Band bottom of a rectangular array of antidots with plane group p2mm

A particle in the infinite continuum has H = −∇²/(4π²) + V. The cell is spanned by perpendicular vectors of lengths 1 and 1.5. With centres in fractional coordinates, V = 15 in discs of radius 0.19 centred at (0.2, 0.2), (0.2, 0.8), (0.8, 0.2) and (0.8, 0.8); V = 30 in a disc of radius 0.09 centred at (1/2, 1/2); and V = 0 elsewhere. Bound its least energy E₀.

Bounds are rounded outwards (lower ones down, upper ones up), and each term in a sum's upper bound is rounded up. Percentage widths come from the printed numbers.

The discs fill f = 4×π×0.19²/1.5 ≈ 0.3024 and π×0.09²/1.5 ≈ 0.016965 of the cell. So ⟨V⟩ ≈ 5.045, its variance is σ² ≈ 57.86, and 0 ≤ E₀ ≤ 5.05. Wave vectors are listed in the reciprocal basis, so exp(2πi G·r) is periodic for integers G = (h, j), and |G|² = h² + (4/9)j². The ground state is periodic, and every wave but the constant has kinetic energy t = |G|² ≥ 4/9. Temple's bound fails, since 4/9 doesn't exceed ⟨V⟩. Capping all those t at 4/9 lowers H to 4/9 + V minus 4/9 times the projector on the constant. So E is a lower bound if 4/9 + V − E is positive, with harmonic mean at least 4/9. At E = 0.13 that mean is 1/(0.3024/(4/9 + 14.87) + 0.016965/(4/9 + 29.87) + 0.680635/(4/9 − 0.13)) ≈ 0.458.

The Fourier coefficients are V(G) = Σ V f F S, where F = 2J₁(x)/x at x = 2π|G| × radius, and S is the mean of exp(−2πi G·r) over the centres. Let w sum |V(G)|² over a set of equivalent G, so that by Parseval the w total σ². Off the constant, H ≥ t, so by the Schur complement any E below 4/9 with Σ w/(t − E) ≤ ⟨V⟩ − E is a lower bound. Try E = −3.43, with F and w calculated from unrounded values:

G | count | t | x | F | S | w | w/(t + 3.43) ≤
(0, 1) | 2 | 4/9 | 0.80, 0.38 | 0.923, 0.982 | 0.309, −1 | 1.260 | 0.326
(1, 0) | 2 | 1 | 1.19, 0.57 | 0.832, 0.961 | 0.309, −1 | 0.9184 | 0.208
(1, 1) | 4 | 13/9 | 1.43, 0.68 | 0.764, 0.943 | 0.095, 1 | 2.631 | 0.540
(0, 2) | 2 | 16/9 | 1.59, 0.75 | 0.715, 0.931 | −0.809, 1 | 9.2498 | 1.777
(1, 2) | 4 | 25/9 | 1.99, 0.94 | 0.580, 0.893 | −0.25, −1 | 4.9523 | 0.798
(2, 0) | 2 | 4 | 2.39, 1.13 | 0.438, 0.848 | −0.809, 1 | 2.763 | 0.372
(0, 3) | 2 | 4 | 2.39, 1.13 | 0.438, 0.848 | −0.809, −1 | 8.3155 | 1.120
(2, 1) | 4 | 40/9 | 2.52, 1.19 | 0.392, 0.833 | −0.25, −1 | 3.0134 | 0.383

The remaining 24.757, or 43% of σ², has t ≥ 5 and adds at most 2.937. The total, 8.461, is under ⟨V⟩ − E ≥ 8.475, so E₀ ≥ −3.43, which is worse than 0.13, and even than min V.

Now keep all waves below t = Λ, and write [g] for a function's matrix in them. Schur's bound subtracts ([V²] − [V]²)/(Λ − E) from [V]. Capping the kinetic energy at Λ replaces [V] by [1/(Λ + V − E)]⁻¹ − Λ + E, since a positive g is at least [1/g]⁻¹. Either way, E is a lower bound if t plus that matrix has no eigenvalue below E.

waves | Λ | Ritz (upper) | Schur | capped | width/(⟨V⟩ − E₀) | time
1 | 4/9 | 5.05 | −5.21 | 0.13 | 116% | 3 ms
9 | 16/9 | 1.83 | −7.08 | 0.42 | 33% | 5 ms
27 | 52/9 | 0.93 | −5.19 | 0.67 | 6.1% | 6 ms
65 | 136/9 | 0.823 | 0.664 | 0.756 | 1.6% | 15 ms
199 | 388/9 | 0.809 | 0.777 | 0.787 | 0.52% | 72 ms
599 | 128 | 0.8020 | 0.7972 | 0.7977 | 0.10% | 0.8 s

So 0.7977 ≤ E₀ ≤ 0.8020. From 65 waves on, the width falls about as Λ^−1.3. The Ritz state has kinetic energy 0.67, and 0.62% and 0.12% of its weight in the two sets of discs, which fill 30% and 1.7%.

Second-order perturbation theory has Σw/t ≈ 2.8350 + 0.9184 + 1.8215 + 5.2030 + 1.7828 + 0.6908 + 2.0789 + 0.6780, plus at most 4.952. Its energy, in [−15.92, −10.96], is provably too low.

At other strengths:

V scaled by | ⟨V⟩ | capped, one wave | E₀ from 199 waves
−1 | −5.05 | −29.57 | [−20.52, −19.73]
0.25 | 1.26 | 0.13 | [0.563, 0.569]
1 | 5.05 | 0.13 | [0.787, 0.809]
4 | 20.18 | 0.14 | [0.897, 0.962]